Raising a lower bound a few operators at a time: one C–C σ bond and two C–O σ bonds of methyloxirane

Methyloxirane (C₃H₆O, SMILES CC1CO1, with its heavy atoms numbered from the left). Bond lengths in Å: C1–C2 1.51; C3–O, C2–O 1.40. We keep 6 electrons in 6 localized RHF/6-31G orbitals, and freeze the other 26. Filled in the mean field: 1 = σ(C3–O), 2 = σ(C2–O), 3 = σ(C1–C2). Empty: 4 = σ*(C3–O), 5 = σ*(C2–O), 6 = σ*(C1–C2).

Let a_p and b_p remove an up and a down electron from orbital p, and E_pq = a_p†a_q + b_p†b_q. Then H = Σ h_pq E_pq + ½ Σ (pq|rs) (E_pq E_rs − δ_qr E_ps) is defined by these rounded integrals, with h_pq = h_qp and (pq|rs) = (qp|rs) = (rs|pq). Any others are set to zero. That can drop small repulsion integrals, apart from their mean field, which we add to h. With that and the rounding, this H is only a model of the active space. Energies are in millihartree.
h11 = −3272, h22 = −3457, h33 = −2754, h44 = −2150, h55 = −2444, h66 = −1806, h12 = −372, h13 = 12, h14 = 323, h15 = 69, h16 = 12, h23 = −111, h24 = 56, h25 = 139, h26 = 6, h35 = −103, h36 = 279, h45 = −78, h46 = −31, h56 = 71
(11|11) = 761, (11|22) = 552, (11|33) = 273, (11|44) = 666, (11|55) = 500, (11|66) = 278, (22|22) = 760, (22|33) = 384, (22|44) = 499, (22|55) = 667, (22|66) = 387, (33|33) = 698, (33|44) = 269, (33|55) = 437, (33|66) = 634, (44|44) = 649, (44|55) = 459, (44|66) = 272, (55|55) = 656, (55|66) = 442, (66|66) = 625
(12|12) = 35, (14|14) = 180, (15|15) = 20, (23|23) = 13, (24|24) = 20, (25|25) = 179, (26|26) = 13, (35|35) = 24, (36|36) = 153, (45|45) = 16, (56|56) = 27
(11|12) = 31, (11|13) = −10, (11|14) = −83, (11|15) = −36, (11|16) = −12, (11|24) = −14, (11|25) = −126, (11|26) = 14, (11|35) = 21, (11|36) = −48, (11|45) = 12, (11|46) = 12, (11|56) = −10, (22|12) = 37, (22|14) = −131, (22|15) = −16, (22|23) = 17, (22|24) = −27, (22|25) = −82, (22|35) = 36, (22|36) = −89, (22|45) = 11, (22|56) = −20, (33|12) = 18, (33|23) = 10, (33|25) = 95, (33|26) = −22, (33|36) = −16, (44|12) = 26, (44|14) = −18, (44|15) = −30, (44|24) = −10, (44|25) = −101, (44|26) = 12, (44|35) = 17, (44|36) = −46, (44|46) = 10, (55|12) = 34, (55|14) = −102, (55|15) = −10, (55|23) = 13, (55|24) = −25, (55|25) = −11, (55|35) = 22, (55|36) = −111, (66|12) = 20, (66|24) = −10, (66|25) = 94, (66|26) = −17
(12|15) = −21, (12|24) = −23, (12|45) = 16, (14|25) = 81, (14|45) = −18, (15|24) = 15, (15|25) = 10, (15|45) = −14, (23|25) = 11, (23|26) = −11, (23|35) = 15, (23|36) = −10, (23|56) = −15, (24|45) = −13, (25|26) = −12, (25|36) = −39, (25|45) = −17, (26|35) = −13, (26|56) = 15, (35|56) = −23

E₀ is the lowest energy of this finite-basis H for 6 electrons with total spin 0. ⟨H⟩ is linear in the moments γ_pq = ⟨E_pq⟩ and Γ(pq|rs) = ⟨E_pq E_rs⟩ − δ_qr γ_ps, the spin-free one- and two-electron reduced density matrices (RDMs). As H is real, we can take the state to be real, with γ_pq = γ_qp and Γ(pq|rs) = Γ(rs|pq) = Γ(qp|sr). Minimizing ⟨H⟩ over all values of the moments that meet a chosen set of necessary conditions is a semidefinite program, and gives a lower bound (the variational 2-RDM method, or bootstrap).

Our operators are the excitations E_pq, the triplet excitations M_pq = √6 b_p†a_q, the singlet pairs S_pq = b_q a_p + b_p a_q, the triplet pairs T_pq = √6 a_q a_p, the hole pairs S† and T†, and c_p = √2 a_p and c†. The square roots only clear fractions. Averaging a state over all directions of its spin leaves γ and Γ unchanged, so we always do so, for trial states too. Then γ and Γ determine the averages of our operators' products. Normal ordering gives
⟨E_pq†E_rs⟩ = δ_pr γ_qs + Γ(qp|rs)
⟨M_pq†M_rs⟩ = 3δ_pr γ_qs − Γ(qp|rs) − 2Γ(qs|rp)
⟨S_pq†S_rs⟩ = Γ(pr|qs) + Γ(ps|qr)
For holes, add 2δ_pq w_rs + 2δ_rs w_pq − δ_ps w_rq − δ_rq w_ps to each Γ(pq|rs), where w = δ − γ.

The N-representability conditions that we impose are:
- Sum rules, two for the number of electrons and one for the total spin: Σ γ_pp = 6, Σ_r Γ(pq|rr) = 5γ_pq and Σ_r Γ(pr|rq) = −γ_pq.
- Box bounds: 0 ≤ γ_pp ≤ 2, 0 ≤ Γ(pp|qq) ≤ 4, and any other γ is within ±1 and Γ within ±2.
- ⟨A†A⟩ ≥ 0 for each single operator A above.
- The square O†O has ⟨O†O⟩ ≥ 0 for every real combination O of the operators in a chosen basis, so that their moment matrix ⟨A†B⟩ is positive semidefinite. It has a block for each type of operator, and the constant 1 counts as type E. Complete blocks give the P (S, T), Q (S†, T†) and G (E, M) conditions.

This H is small enough to diagonalize, so we do that first. To make a trial state, we take the main kets of the exact lowest state, and optimize and round their amplitudes. This trial state, which we don't normalize, gives an upper bound. In its kets, pq creates the singlet pair a_p†b_q† + a_q†b_p†, and pp creates a_p†b_p†.
ψ = 500|11 22 33⟩ − 46|22 33 44⟩ − 45|11 33 55⟩ − 41|11 22 66⟩ − 11|14 25 33⟩ − 6|12 33 44⟩ − 5|11 22 55⟩ − 5|11 23 56⟩ − 5|11 33 44⟩ + 5|12 33 45⟩ + 5|33 44 55⟩ + 4|11 25 36⟩ + 4|11 55 66⟩ − 4|22 33 55⟩ + 4|22 44 66⟩ − 3|11 24 33⟩ + 3|11 25 33⟩ + 3|11 33 56⟩ − 3|12 33 55⟩ + 3|14 22 33⟩ − 3|15 22 33⟩ + |14 25 66⟩
Its energy is U ≈ −12062.843, and its correlation energy, counted from its first ket, is 56. The orbitals hold 1.98, 1.98, 1.99, 0.02, 0.02 and 0.01 electrons. By the gap we mean U minus the lower bound, and by a gain or loss a rise or fall of the lower bound. We also solve with complete blocks beforehand, and use that bound and E₀ to judge our progress and decide when to stop.

We start with the operators that come nearest to annihilating ψ, those whose ⟨A†A⟩ in ψ is under 0.2 times its average over all states with this number and spin:
Block E: all but the constant, E11, E22, E33, E41, E42, E43, E51, E52, E53, E61, E62 and E63
Block M: all but M41, M42, M43, M51, M52, M53, M61, M62 and M63
Block S: all but S11, S12, S13, S22, S23 and S33
Block S†: all but S44†, S45†, S46†, S55†, S56† and S66†
Block T: all but T12, T13 and T23
Block T†: all but T45†, T46† and T56†
Block c: c4, c5, c6
Block c†: c1†, c2†, c3†
The bound is then −13873.

At each step we look for single operators or small groups that would rule out the current minimizer, and shortlist them, mainly by cheap estimates that use ψ. We try each candidate by solving again, and keep the one that raises the bound most per operator. Those that we show or work through are picked afterwards: the winner, and a sample that favours large gains and violations. Choices are made before rounding, and ties or very near ties are broken arbitrarily. Gains, losses and computed bounds follow from the rounded gaps, so a very small gain or loss shows as zero. Moments, matrix entries, weights and other diagnostics are each rounded from unrounded values, so they can disagree in the last digits, or show as zero when small. Numbers are computed in floating point unless they are called proved. Proved bounds are rounded outwards, and the windows between them come from the printed numbers, as do percentages. By the minimizer we mean the optimal moments, taken near their analytic centre if they aren't unique.

In tables, O combines the new operators, and perhaps some already in the basis, so that its square has a negative average at the minimizer.

Steps 1 to 5, showing only what we keep:
step | gap | add | O | ⟨O†O⟩ | in ψ | gain
1 | 1810 | E52 | E14 + E15 + E52 | −6.0 | 1.8 | 874
2 | 936 | M41 | M14 − 0.6 M41 | −5.0 | 1.5 | 364
3 | 572 | S33 | S66 + 0.6 S33 | −3.5 | 1.1 | 314
4 | 257.5 | M62 | M26 − 0.6 M62 | −5.1 | 2.1 | 76.7
5 | 180.8 | S44† | S22† + 0.6 S44† | −3.5 | 1.4 | 54.7

The dual solution is a certificate: it writes ⟨H⟩ as the bound plus nonnegative terms, such as weighted squares. A term's slack is its value in ψ, so the slacks add up to the gap and show where the bound, or ψ, falls short. In a tight certificate, an operator's square can therefore have a large weight only if the operator nearly annihilates ψ. A certificate's split into squares isn't unique, so squares that we quote in different places can come from different splits.

Step 6. The gap is 126.1. We try 24 candidates, and show 11.
(a) The minimizer has Γ(15|15) = −2 (−0.02 in ψ; coefficient 20 in ⟨H⟩, counting every term with this moment), γ11 = 1.92, γ55 = 0.06, Γ(11|11) = 1.92 and Γ(55|55) = 0.02. For O = S11† + 0.6 S55†,
⟨O†O⟩ = [4 − 4γ11 + 2Γ(11|11)] + 0.36[4 − 4γ55 + 2Γ(55|55)] + 2.4Γ(15|15) = 0.16 + 1.37 − 4.80 = −3.27, against 1.4 in ψ.
Adding S55† gains 48.2.
(b) The minimizer has Γ(11|55) = 0.09 and Γ(15|51) = −0.05. For O = M15 − 0.6 M51,
⟨O†O⟩ = [3γ55 − 2Γ(11|55) − Γ(15|51)] + 0.36[3γ11 − 2Γ(11|55) − Γ(15|51)] + 3.6Γ(15|15) = 0.05 + 2.03 − 7.20 = −5.12, against 2.1 in ψ.
Adding M51 gains 40.6.
(c) The minimizer has Γ(33|33) = 1.892 (1.98 in ψ), Γ(36|36) = −0.31 (−0.16 in ψ; coefficient 153 in ⟨H⟩), γ33 = 1.946, γ66 = 0.05 and Γ(66|66) = 0.05. For O = S33† + 0.2 S66†,
⟨O†O⟩ = [4 − 4γ33 + 2Γ(33|33)] + 0.04[4 − 4γ66 + 2Γ(66|66)] + 0.8Γ(36|36) = 0.000 + 0.156 − 0.248 = −0.092, against 0.056 in ψ.
Adding S66† gains 9.4.
Gains from other candidates: E51 → 38.6; E53 → 5.2; M42 → 4.4; M52 → 12.1; M63 → 7.4; S11 → 46.5; S22 → 6.5; S23 → 8.4.
We keep S55†, which puts a singlet pair into σ*(C2–O). To see why S22† and S55† go together, note that S22†|11 33 55⟩ = S55†|11 22 33⟩. These kets have amplitudes −45 and 500 in ψ, so they cancel in S22† + 0.09 S55†. Its square averages to 0.00070 in ψ, against 0.033 for S22† alone. The new certificate has S55† in the square of S22† + 0.32 S11† + 0.25 S33† + 0.16 S55† + …, with weight 99, and its cross terms with S55† supply all of the coefficient 20 of Γ(15|15) in ⟨H⟩.

If a square averages to −v at the minimizer, forcing it up to zero should raise the bound by about kv²/2, where k is its stiffness. A new operator often gains more than that, since it allows other squares too. One extra solve gives the stiffness of every square: 1/k = gᵀ(∇²Φ)⁻¹g, where g is the gradient of that average with respect to the independent moments, and Φ = −μ Σ log det is the interior-point solver's barrier, summed over the blocks and scalar inequalities, at the central path's point with μ = gap/200. These estimates can be a poor guide, so we leave them out at steps where box bounds account for much of the gap, and out of a step's table, or its set of worked examples, if that has an estimate far above the gap.

Step 7. The gap is 77.9. We try 25 candidates, and show 10.
Slack in each block or other part of the certificate, leaving out any that rounds to zero: E 31, M 23, S 10, S† 11, T† 3.
Terms with most slack, taking at most one from each block: the square of E14 + 0.75 E25 + 0.32 E52 + 0.29 E66 + … with weight 230 has 28; the square of M35 − 0.37 M32 + 0.35 M25 + 0.22 M14 + … with weight 89 has 8; the square of S66 − 0.38 S36 + 0.18 S33 + 0.07 S25 + … with weight 196 has 7.
The off-diagonal moments that lower the minimizer's energy most, relative to ψ, are Γ(14|25) = −0.40 (−0.11 in ψ; coefficient 162 in ⟨H⟩), Γ(11|25) = 0.16 (0.02 in ψ; coefficient −252 in ⟨H⟩) and Γ(14|14) = −0.37 (−0.18 in ψ; coefficient 180 in ⟨H⟩).
The minimizer has Γ(14|25) = −0.40 (−0.11 in ψ; coefficient 162 in ⟨H⟩) and Γ(14|14) = −0.37 (−0.18 in ψ; coefficient 180 in ⟨H⟩). For A = E14, B = E25, C = E41 and D = E52,
⟨A†A⟩ = γ44 + Γ(14|41) = 0.08
⟨A†B⟩ = Γ(14|52) = 0.06, ⟨B†B⟩ = γ55 + Γ(25|52) = 0.05
⟨A†C⟩ = Γ(14|14) = −0.37, ⟨B†C⟩ = Γ(14|25) = −0.40, ⟨C†C⟩ = γ11 + Γ(14|41) = 1.92
⟨A†D⟩ = Γ(14|25) = −0.40, ⟨B†D⟩ = Γ(25|25) = −0.27, ⟨C†D⟩ = Γ(14|52) = 0.06, ⟨D†D⟩ = γ22 + Γ(25|52) = 1.95
So O = A + B + 0.4C + 0.3D has ⟨O†O⟩ = −0.27, against 0.18 in ψ.
Adding E41 would give the enlarged matrix the lowest eigenvalue −0.13, whose eigenvector's square has stiffness 130, which suggests a gain of 1.1. It gains 27.5.
Other candidates:
add | lowest eigenvector of the enlarged matrix | eigenvalue −v | eigenvector's square in ψ | k | kv²/2 | gain
E62 | 0.9 E35 − 0.3 E62 − 0.2 E32 + 0.2 E65 + … | −0.15 | 0.15 | 74 | 0.8 | 3.4
E63 | 0.7 E36 − 0.6 E25 − 0.2 E55 + 0.2 E63 + … | −0.039 | 0.029 | 180 | 0.1 | 2.1
M51 | M24 − 0.2 M14 − 0.1 M51 + 0.07 M45 + … | −0.082 | 0.079 | 250 | 0.8 | 2.0
M52 | 0.7 M36 − 0.5 M25 − 0.4 M14 + 0.3 M52 + … | −0.35 | 0.29 | 45 | 2.8 | 7.3
M53 | 0.8 M26 + 0.4 M23 − 0.4 M56 + 0.1 M53 + … | −0.084 | 0.10 | 110 | 0.4 | 2.9
M63 | 0.8 M25 − 0.5 M36 + 0.3 M63 + 0.2 M14 + … | −0.36 | 0.33 | 45 | 2.9 | 7.0
S23 | 0.9 S56 − 0.3 S23 + 0.2 S26 + 0.03 S66 + … | −0.22 | 0.17 | 130 | 3.1 | 6.9
S45† | 0.9 S12† − 0.3 S22† + 0.2 S45† − 0.2 S15† + … | −0.089 | 0.063 | 540 | 2.1 | 7.4
S66† | 0.9 S33† + 0.3 S36† + 0.2 S66† + 0.1 S22† + … | −0.10 | 0.030 | 1600 | 8.0 | 7.3
We keep E41, which moves an electron from σ(C3–O) to σ*(C3–O). Note that E14|22 33 44⟩ = E41|11 22 33⟩. These kets have amplitudes −46 and 500 in ψ, so they cancel in E14 + 0.092 E41. Its square averages to 0.0062 in ψ, against 0.023 for E14 alone. The new certificate has E41 in the square of E25 + 0.97 E14 + 0.24 E66 + 0.22 E41 + …, with weight 176, and its cross terms with E41 supply 76 of the coefficient 162 of Γ(14|25) in ⟨H⟩.

Step 8. The gap is 50.4. We try 26 candidates, and show 9.
Slack by part: E 12, M 23, S 8, S† 5, T† 2.
Terms with most slack: the square of M35 + 0.32 M25 − 0.22 M32 − 0.17 M26 + … with weight 86 has 9; the square of E25 + 0.54 E14 − 0.23 E36 − 0.22 E44 + … with weight 292 has 7; the square of S66 − 0.26 S36 + 0.17 S33 + 0.07 S25 + … with weight 214 has 6.
Off the diagonal, the energy is lowered most by Γ(11|25) = 0.16 (0.02 in ψ; coefficient −252 in ⟨H⟩), Γ(22|36) = 0.17 (0.00 in ψ; coefficient −178 in ⟨H⟩), γ14 = −0.03 (0.01 in ψ; coefficient 646 in ⟨H⟩) and Γ(36|36) = −0.30 (−0.16 in ψ; coefficient 153 in ⟨H⟩).
The minimizer has Γ(33|33) = 1.905 (1.98 in ψ), Γ(36|36) = −0.30 (−0.16 in ψ; coefficient 153 in ⟨H⟩), γ33 = 1.949, γ66 = 0.05 and Γ(66|66) = 0.05. For O = S33† + 0.2 S66†,
⟨O†O⟩ = [4 − 4γ33 + 2Γ(33|33)] + 0.04[4 − 4γ66 + 2Γ(66|66)] + 0.8Γ(36|36) = 0.014 + 0.156 − 0.240 = −0.070, against 0.056 in ψ.
Adding S66† would give eigenvalue −0.093 and stiffness 1400, so we expect 6.1. It gains 7.5.
Other candidates:
add | eigenvector | −v | in ψ | k | kv²/2 | gain
E11, E33 | 0.5 E11 − 0.5 E33 − 0.4 E25 + 0.4 E44 + … | −0.093 | 0.013 | 1500 | 6.5 | 22.1
E53 | 0.9 E26 + 0.2 E56 − 0.2 E53 + 0.1 E36 + … | −0.067 | 0.090 | 92 | 0.2 | 1.0
M51 | 0.8 M24 − 0.3 M14 − 0.3 M25 − 0.07 M51 + … | −0.012 | 0.038 | 180 | <0.1 | 0.2
M52 | 0.6 M36 − 0.6 M25 − 0.5 M14 + 0.2 M52 + … | −0.29 | 0.22 | 78 | 3.3 | 6.8
M52, M63 | 0.7 M25 − 0.6 M36 + 0.3 M14 − 0.2 M52 + … | −0.55 | 0.29 | 28 | 4.2 | 10.2
M53 | 0.8 M26 + 0.4 M23 − 0.3 M56 + 0.1 M53 + … | −0.089 | 0.11 | 40 | 0.2 | 3.1
S22 | 0.8 S55 + 0.3 S66 + 0.3 S44 + 0.1 S22 + … | −0.037 | 0.023 | 680 | 0.5 | 0.7
S23 | 0.9 S56 − 0.3 S23 + 0.2 S26 + 0.04 S55 + … | −0.17 | 0.14 | 180 | 2.6 | 5.1
We keep E11 and E33. The sum E33 + E66 counts the electrons in σ(C1–C2) and σ*(C1–C2) together, and that number fluctuates much less than its parts: its variance is 0.00046 in ψ, against 0.028 for E33 alone. The new certificate has E33 in the square of E11 − 0.99 E33 + 0.92 E44 − 0.7 E66 + …, with weight 129.

Step 9. The gap is 28.25. We try 25 candidates.
Terms with most slack: the square of M35 + 0.3 M25 + 0.19 M14 − 0.17 M26 + … with weight 102 has 7; the square of E25 + 0.45 E14 − 0.41 E11 + 0.4 E33 + … with weight 268 has 4.0; the square of S66 + 0.13 S33 + 0.07 S55 + 0.06 S36 + … with weight 305 has 2.3.
Off the diagonal, the energy is lowered most by Γ(36|36) = −0.24 (−0.16 in ψ; coefficient 153 in ⟨H⟩), Γ(25|25) = −0.23 (−0.18 in ψ; coefficient 179 in ⟨H⟩) and Γ(26|35) = 0.34 (0.00 in ψ; coefficient −26 in ⟨H⟩).
As a check, we then solve for each operator not yet in block E, with these gains: the constant → 2.49; E22 → 2.49; E42 → 2.34; E43 → 0.13; E51 → 2.75; E53 → 0.97; E61 → 0.03; E62 → 1.16; E63 → 2.81.
And for each not yet in block M: M42 → 1.40; M43 → 0.02; M51 → 1.27; M52 → 6.99; M53 → 1.35; M61 → 0.02; M63 → 3.98.
And for each not yet in block S: S11 → 0.78; S12 → 1.95; S13 → 0.00; S22 → 0.97; S23 → 2.95.
And for each not yet in block S†: S45† → 4.08; S46† → 0.00; S56† → 2.82; S66† → 1.84.
And for each not yet in block T: T12 → 0.04; T13 → 0.00; T23 → 0.00.
And for each not yet in block T†: T45† → 0.04; T46† → 0.02; T56† → 0.00.
The best of these is also the best of our candidates. We keep M52, which moves an electron from σ(C2–O) to σ*(C2–O) and flips its spin. Note that M25|11 33 55⟩ = −M52|11 22 33⟩. These kets have amplitudes −45 and 500 in ψ, so they cancel in M25 − 0.09 M52. Its square averages to 0.0016 in ψ, against 0.050 for M25 alone. The new certificate has M52 in the square of M25 + 0.68 M14 − 0.41 M36 − 0.14 M52 + …, with weight 45, and its cross terms with M52 supply 17 of the coefficient 30 of Γ(15|24) in ⟨H⟩.

Step 10. The gap is 21.26. We try 26 candidates, and show 11.
Slack by part: E 9.1, M 7.3, S 2.5, S† 1.5, T 0.3, T† 0.6.
(a) The minimizer has Γ(36|36) = −0.24 (−0.16 in ψ; coefficient 153 in ⟨H⟩) and Γ(33|66) = 0.011 (0.001 in ψ). For A = M36, B = M63 and C = M52,
⟨A†A⟩ = 3γ66 − 2Γ(33|66) − Γ(36|63) = 0.072
⟨A†B⟩ = −3Γ(36|36) = 0.72, ⟨B†B⟩ = 3γ33 − 2Γ(33|66) − Γ(36|63) = 5.90
⟨A†C⟩ = −Γ(25|36) − 2Γ(26|35) = −0.37, ⟨B†C⟩ = −2Γ(23|65) − Γ(25|63) = −0.01, ⟨C†C⟩ = 3γ22 − 2Γ(22|55) − Γ(25|52) = 5.90
So O = A − 0.1B + 0.06C has ⟨O†O⟩ = −0.036, against 0.017 in ψ.
Adding M63 would give eigenvalue −0.10 and stiffness 94, so we expect 0.47. It gains 3.44.
(b) The minimizer has Γ(25|36) = 0.20 (0.05 in ψ; coefficient −78 in ⟨H⟩). For A = E36, B = E25, C = E52 and D = E63,
⟨A†A⟩ = γ66 + Γ(36|63) = 0.026
⟨A†B⟩ = Γ(25|63) = −0.013, ⟨B†B⟩ = γ55 + Γ(25|52) = 0.029
⟨A†C⟩ = Γ(25|36) = 0.20, ⟨B†C⟩ = Γ(25|25) = −0.19, ⟨C†C⟩ = γ22 + Γ(25|52) = 1.97
⟨A†D⟩ = Γ(36|36) = −0.24, ⟨B†D⟩ = Γ(25|36) = 0.20, ⟨C†D⟩ = Γ(25|63) = −0.01, ⟨D†D⟩ = γ33 + Γ(36|63) = 1.97
So O = A − 0.8B − 0.2C + 0.2D has ⟨O†O⟩ = −0.077, against 0.044 in ψ.
Adding E63 would give eigenvalue −0.051 and stiffness 260, so we expect 0.34. It gains 7.36.
Gains from other candidates: the constant → 2.12; E42 → 0.42; E53 → 0.11; E62 → 0.13; M42 → 0.34; M51 → 0.37; S22 → 0.75; S23 → 1.42; S45† → 0.46.
We keep E63, which moves an electron from σ(C1–C2) to σ*(C1–C2). Note that E36|11 22 66⟩ = E63|11 22 33⟩. These kets have amplitudes −41 and 500 in ψ, so they cancel in E36 + 0.082 E63. Its square averages to 0.0013 in ψ, against 0.015 for E36 alone. The new certificate has E63 in the square of E36 − 0.47 E25 + 0.12 E63 − 0.09 E55 + …, with weight 250, and its cross terms with E63 supply 58 of the coefficient 153 of Γ(36|36) in ⟨H⟩.

Step 11. The gap is 13.90. We try 25 candidates, and show 7.
Slack by part: E 4.5, M 5.8, S 1.3, S† 1.6, T 0.2, T† 0.5.
(a) The minimizer has Γ(26|35) = 0.18 (0.00 in ψ; coefficient −26 in ⟨H⟩). For A = M36, B = M25, C = M63 and D = M52,
⟨A†A⟩ = 3γ66 − 2Γ(33|66) − Γ(36|63) = 0.056
⟨A†B⟩ = −2Γ(23|65) − Γ(25|63) = −0.023, ⟨B†B⟩ = 3γ55 − 2Γ(22|55) − Γ(25|52) = 0.07
⟨A†C⟩ = −3Γ(36|36) = 0.60, ⟨B†C⟩ = −Γ(25|36) − 2Γ(26|35) = −0.41, ⟨C†C⟩ = 3γ33 − 2Γ(33|66) − Γ(36|63) = 5.93
⟨A†D⟩ = −Γ(25|36) − 2Γ(26|35) = −0.41, ⟨B†D⟩ = −3Γ(25|25) = 0.57, ⟨C†D⟩ = −2Γ(23|65) − Γ(25|63) = −0.02, ⟨D†D⟩ = 3γ22 − 2Γ(22|55) − Γ(25|52) = 5.90
So O = A − 0.8B − 0.2C + 0.15D has ⟨O†O⟩ = −0.12, against 0.10 in ψ.
Adding M63 would give eigenvalue −0.085 and stiffness 47, so we expect 0.17. It gains 3.44.
(b) The minimizer has Γ(11|22) = 3.890 (3.921 in ψ). For A = S12† and B = S45†,
⟨A†A⟩ = 2 − γ11 − γ22 + Γ(11|22) + Γ(12|21) = 0.0074
⟨A†B⟩ = Γ(14|25) + Γ(15|24) = −0.158, ⟨B†B⟩ = 2 − γ44 − γ55 + Γ(44|55) + Γ(45|54) = 1.97
So O = A + 0.1B has ⟨O†O⟩ = −0.0045, against 0.0074 in ψ.
Adding S45† would give eigenvalue −0.013 and stiffness 3800, so we expect 0.32. It gains 0.58.
Gains from other candidates: E22 → 2.70; M53 → 0.87; S22 → 1.59; S56† → 0.47; S66† → 2.34.
We keep M63, which moves an electron from σ(C1–C2) to σ*(C1–C2) and flips its spin. Note that M36|11 22 66⟩ = −M63|11 22 33⟩. These kets have amplitudes −41 and 500 in ψ, so they cancel in M36 − 0.082 M63. Its square averages to 0.00064 in ψ, against 0.041 for M36 alone. The new certificate has M63 in the square of M36 + 0.24 M55 + 0.22 M44 − 0.09 M63 + …, with weight 130, and its cross terms with M63 supply 72 of the coefficient 153 of Γ(36|36) in ⟨H⟩.

Step 12. The gap is 10.46. We try 25 candidates, and show 12.
Terms with most slack: the square of S55 + 0.61 S66 + 0.46 S25 − 0.25 S36 + … with weight 36 has 1.4; the square of M26 + 0.87 M66 − 0.87 M25 − 0.76 M35 + … with weight 18 has 1.2; the square of E14 + 0.69 E25 − 0.38 E11 + 0.38 E66 + … with weight 325 has 1.1.
(a) The minimizer has γ44 = 0.0275 (0.021 in ψ), Γ(44|55) = 0.0203 (0.004 in ψ), Γ(11|55) = 0.0510 (0.038 in ψ), γ11 = 1.9735, γ55 = 0.0288, Γ(11|11) = 1.970, Γ(11|44) = 0.0081, Γ(44|44) = 0.0146 and Γ(55|55) = 0.005. For O = E44 + 0.75 E11 − 0.4 E55 − 1.5,
⟨O†O⟩ = [γ44 + Γ(44|44)] + 0.5625[γ11 + Γ(11|11)] + 0.16[γ55 + Γ(55|55)] + 2.25 + 1.5Γ(11|44) − 0.8Γ(44|55) − 3γ44 − 0.6Γ(11|55) − 2.25γ11 + 1.2γ55 = 4.5157 (diagonal) − 4.5230 (cross terms) = −0.0073, against 0.0090 in ψ.
Adding the constant would give eigenvalue −0.0044 and stiffness 85000, so we expect 0.82. It gains 2.79.
(b) The minimizer has Γ(33|55) = 0.050 (0.040 in ψ) and Γ(55|55) = 0.005 (0.017 in ψ). For A = E55, B = E22 and C = E33,
⟨A†A⟩ = γ55 + Γ(55|55) = 0.033
⟨A†B⟩ = Γ(22|55) = 0.004, ⟨B†B⟩ = γ22 + Γ(22|22) = 3.932
⟨A†C⟩ = Γ(33|55) = 0.050, ⟨B†C⟩ = Γ(22|33) = 3.925, ⟨C†C⟩ = γ33 + Γ(33|33) = 3.959
So O = A + 0.9B − 0.9C has ⟨O†O⟩ = −0.017, against 0.025 in ψ.
Adding E22 would give eigenvalue −0.024 and stiffness 6400, so we expect 1.8. It gains 2.79.
Gains from other candidates: E51 → 0.36; M51 → 0.27; M53 → 0.47; S11 → 0.77; S12 → 0.02; S22 → 2.69; S23 → 0.11; S45† → 0.44; S66† → 1.78; T12 → 0.07.
We keep the constant.

Step 13. The gap is 7.67. We try 25 candidates, and show 8.
Terms with most slack: the square of E33 + 0.96 E66 − 0.55 E32 − 1.83 + … with weight 167 has 1.1; the square of M26 − 0.43 M25 − 0.4 M11 − 0.38 M55 + … with weight 38 has 0.9.
(a) For A = S12† and B = S45†,
⟨A†A⟩ = 2 − γ11 − γ22 + Γ(11|22) + Γ(12|21) = 0.0029
⟨A†B⟩ = Γ(14|25) + Γ(15|24) = −0.114, ⟨B†B⟩ = 2 − γ44 − γ55 + Γ(44|55) + Γ(45|54) = 1.96
So O = A + 0.06B has ⟨O†O⟩ = −0.0037, against 0.0015 in ψ.
Adding S45† would give eigenvalue −0.0075 and stiffness 7400, so we expect 0.21. It gains 0.24.
(b) The minimizer has Γ(26|26) = −0.101 (0.00 in ψ; coefficient 13 in ⟨H⟩), γ22 = 1.98, γ66 = 0.0169 and Γ(26|62) = −0.0141. For O = E26 + 0.05 E62,
⟨O†O⟩ = [γ66 + Γ(26|62)] + 0.0025[γ22 + Γ(26|62)] + 0.1Γ(26|26) = 0.0028 + 0.0049 − 0.0101 = −0.0024, against 0.0051 in ψ.
Adding E62 would give eigenvalue −0.0080 and stiffness 6900, so we expect 0.22. It gains 0.71.
(c) The minimizer has Γ(35|35) = −0.132 (−0.02 in ψ; coefficient 24 in ⟨H⟩), Γ(22|22) = 1.97, Γ(23|23) = 0.01, Γ(25|25) = −0.183, Γ(33|33) = 1.98, Γ(36|36) = −0.17, Γ(55|55) = 0.017, Γ(56|56) = 0.009 and Γ(66|66) = 0.016. For O = S55 + 0.8 S66 + 0.1 S22 + 0.1 S33,
⟨O†O⟩ = 2Γ(55|55) + 1.28Γ(66|66) + 0.02Γ(22|22) + 0.02Γ(33|33) + 3.2Γ(56|56) + 0.4Γ(25|25) + 0.4Γ(35|35) + 0.32Γ(26|26) + 0.32Γ(36|36) + 0.04Γ(23|23) = 0.133 (diagonal) − 0.184 (cross terms) = −0.051, against 0.0034 in ψ.
Adding S22 would give eigenvalue −0.041 and stiffness 2200, so we expect 1.8. It gains 1.90.
Gains from other candidates: E43 → 0.03; M43 → 0.02; M53 → 0.50; S66† → 1.90; T45† → 0.05.
We keep S22, which takes a singlet pair from σ(C2–O). The new certificate has S22 in the square of S55 + 0.38 S66 − 0.34 S56 + 0.11 S22 + …, with weight 80, and its cross terms with S22 supply 34 of the coefficient 179 of Γ(25|25) in ⟨H⟩.

Step 14. The gap is 5.77. We try 30 candidates, and show 7.
(a) The minimizer has Γ(25|26) = 0.037 (0.012 in ψ; coefficient −24 in ⟨H⟩) and Γ(26|35) = 0.026 (0.004 in ψ; coefficient −26 in ⟨H⟩). For A = S56, B = S23 and C = S22,
⟨A†A⟩ = Γ(55|66) + Γ(56|65) = 0.0020
⟨A†B⟩ = Γ(25|36) + Γ(26|35) = 0.082, ⟨B†B⟩ = Γ(22|33) + Γ(23|32) = 1.97
⟨A†C⟩ = 2Γ(25|26) = 0.074, ⟨B†C⟩ = 2Γ(22|23) = 0.00, ⟨C†C⟩ = 2Γ(22|22) = 3.94
So O = A − 0.04B − 0.02C has ⟨O†O⟩ = −0.0028, against 0.0012 in ψ.
Adding S23 would give eigenvalue −0.0035 and stiffness 9000, so we expect 0.06. It gains 0.09.
(b) The minimizer has Γ(35|35) = −0.07 (−0.02 in ψ; coefficient 24 in ⟨H⟩) and Γ(26|26) = −0.04 (0.00 in ψ; coefficient 13 in ⟨H⟩). For A = M35, B = M26, C = M53 and D = M62,
⟨A†A⟩ = 3γ55 − 2Γ(33|55) − Γ(35|53) = 0.0115
⟨A†B⟩ = −2Γ(23|56) − Γ(26|53) = −0.00424, ⟨B†B⟩ = 3γ66 − 2Γ(22|66) − Γ(26|62) = 0.0093
⟨A†C⟩ = −3Γ(35|35) = 0.202, ⟨B†C⟩ = −2Γ(25|36) − Γ(26|35) = −0.138, ⟨C†C⟩ = 3γ33 − 2Γ(33|55) − Γ(35|53) = 5.89
⟨A†D⟩ = −2Γ(25|36) − Γ(26|35) = −0.138, ⟨B†D⟩ = −3Γ(26|26) = 0.126, ⟨C†D⟩ = −2Γ(23|56) − Γ(26|53) = 0.00, ⟨D†D⟩ = 3γ22 − 2Γ(22|66) − Γ(26|62) = 5.89
So O = A − 0.7B − 0.05C + 0.04D has ⟨O†O⟩ = −0.0018, against 0.0080 in ψ.
Adding M53 would give eigenvalue −0.0085 and stiffness 870, so we expect 0.03. It gains 0.06.
Gains from other candidates: E51 → 0.32; M42 → 0.26; S11 → 0.32; S45† → 0.26; S66† → 0.63.
We keep S66†, which puts a singlet pair into σ*(C1–C2).

Step 15. The gap is 5.14. We try 29 candidates, and show 10.
Slack by part: E 3.1, M 1.2, S 0.3, S† 0.4, T† 0.1.
Terms with most slack: the square of E33 + 0.96 E66 − 0.37 E32 − 1.81 + … with weight 249 has 1.0; the square of M55 + 0.74 M22 + 0.36 M11 + 0.36 M44 + … with weight 82 has 0.36.
(a) The minimizer has Γ(26|35) = 0.033 (0.004 in ψ; coefficient −26 in ⟨H⟩) and Γ(25|26) = 0.037 (0.012 in ψ; coefficient −24 in ⟨H⟩). For A = S56, B = S23 and C = S22,
⟨A†A⟩ = Γ(55|66) + Γ(56|65) = 0.0022
⟨A†B⟩ = Γ(25|36) + Γ(26|35) = 0.090, ⟨B†B⟩ = Γ(22|33) + Γ(23|32) = 1.97
⟨A†C⟩ = 2Γ(25|26) = 0.07, ⟨B†C⟩ = 2Γ(22|23) = 0.00, ⟨C†C⟩ = 2Γ(22|22) = 3.94
So O = A − 0.05B − 0.02C has ⟨O†O⟩ = −0.0031, against 0.0019 in ψ.
Adding S23 would give eigenvalue −0.0039 and stiffness 11000, so we expect 0.08. It gains 0.09.
(b) The minimizer has Γ(24|36) = 0.05 (0.00 in ψ; coefficient 0 in ⟨H⟩). For A = E24, B = E36, C = E63 and D = E42,
⟨A†A⟩ = γ44 + Γ(24|42) = 0.0030
⟨A†B⟩ = Γ(24|63) = −0.00342, ⟨B†B⟩ = γ66 + Γ(36|63) = 0.0158
⟨A†C⟩ = Γ(24|36) = 0.0455, ⟨B†C⟩ = Γ(36|36) = −0.1666, ⟨C†C⟩ = γ33 + Γ(36|63) = 1.98
⟨A†D⟩ = Γ(24|24) = −0.051, ⟨B†D⟩ = Γ(24|36) = 0.045, ⟨C†D⟩ = Γ(24|63) = 0.00, ⟨D†D⟩ = γ22 + Γ(24|42) = 1.96
So O = A − B − 0.1C + 0.05D has ⟨O†O⟩ = −0.0017, against 0.0060 in ψ.
Adding E42 would give eigenvalue −0.0034 and stiffness 13000, so we expect 0.08. It gains 0.36.
Gains from other candidates: E43, E51 and E62 → 0.60; E51 → 0.31; E53 → 0.09; M42 → 0.26; S11 → 0.36; S13 → 0.02; S45† → 0.26; T12 and T13 → 0.00.
We keep E42, which moves an electron from σ(C2–O) to σ*(C3–O).

Steps 16 and 17, showing only what we keep:
step | gap | add | O | ⟨O†O⟩ | in ψ | gain
16 | 4.78 | S11 | S44 + 0.9 S55 + 0.1 S11 + 0.1 S22 | −0.033 | 0.0031 | 0.42
17 | 4.36 | E62 | E14 − 0.8 E25 − 0.3 E36 + 0.05 E41 + 0.04 E62 | −0.0030 | 0.0033 | 0.28

With 18 operators added, the bound is −12066.92 and the gap is 4.08. We stop here, because little is left to gain in this way.

To judge what completing one block would gain, we can add up kv²/2 over the negative eigenvectors that it would have at the last minimizer:
block | lowest eigenvalue | Σ kv²/2 | gain
E | −0.0030 | 0.11 | 0.43
M | −0.017 | 0.13 | 0.31
S | −0.0074 | 0.14 | 0.24
S† | −0.0060 | 0.05 | 0.15
T | −0.00017 | <0.01 | 0.01
T† | −0.00028 | <0.01 | 0.01
Completing every block, which gives all of P, Q and G, would leave a gap of 3.43. Adding the T1 and T2 conditions as well, ⟨O†O + OO†⟩ ≥ 0 for every cubic O, would leave 0.503.

To see which of the first 16 choices still matter, we take each out of the final basis in turn:
operators | gain when added | loss if removed now
E52 | 874 | 29.9
M41 | 364 | 2.80
S33 | 314 | 0.52
M62 | 76.7 | 0.07
S44† | 54.7 | 0.90
S55† | 48.2 | 1.71
E41 | 27.5 | 25.67
E11, E33 | 22.1 | 13.43
M52 | 6.99 | 4.74
E63 | 7.36 | 8.87
M63 | 3.44 | 2.04
1 | 2.79 | 1.06
S22 | 1.90 | 0.69
S66† | 0.63 | 0.51
E42 | 0.36 | 0.44
S11 | 0.42 | 0.42

Call an orbital full if it holds over 1.5 electrons in ψ, empty if under 0.5, and otherwise half-full. This is what the bound loses when a whole class of operators is taken out of the basis, leaving aside the constant and any linear operators:
block | takes electrons from | puts them into | operators | loss
E | full | full | 8 | 18.64
E | empty | full | 9 | 335
E | full | empty | 5 | 315
E | empty | empty | 9 | 18.22
M | full | full | 9 | 0.57
M | empty | full | 9 | 8.99
M | full | empty | 4 | 8.78
M | empty | empty | 9 | 0.49
S | full, full | – | 3 | 1.32
S | empty, full | – | 9 | 0.11
S | empty, empty | – | 6 | 1.32
S† | – | full, full | 6 | 2.74
S† | – | empty, full | 9 | 0.09
S† | – | empty, empty | 3 | 2.74
T | empty, full | – | 9 | 0.03
T | empty, empty | – | 3 | 0.00
T† | – | full, full | 3 | 0.01
T† | – | empty, full | 9 | 0.26

The sum-of-squares certificate for the conditions that we chose, rounded to rational numbers and verified in exact arithmetic, proves E₀ ≥ −12066.93. These are some of its main squares:
weight | operator | slack
494 | E14 + 0.21 E25 + 0.21 E33 − 0.48 + … | 0.26
442 | E25 + 0.36 E33 + 0.35 E66 − 0.67 + … | 0.27
417 | E36 + 0.09 E66 + 0.09 E33 − 0.33 + … | 0.12
309 | E33 + 0.96 E66 − 0.26 E32 − 2.19 + … | 0.64
247 | E11 + 0.97 E44 − 0.35 E12 − 2 + … | 0.31
84 | M14 + 0.34 M25 + 0.22 M22 − 0.16 M44 + … | 0.16
Since E14 puts an electron into the nearly full σ(C3–O), it nearly annihilates ψ, and its square averages to only 0.023 there.

With the trial state, we have proved −12066.93 ≤ E₀ ≤ −12062.84, a window of 4.09, or 7.3% of ψ's correlation energy. Our earlier diagonalization gave E₀ ≈ −12063.30, so the lower bound is off by 3.63 and the upper by 0.46.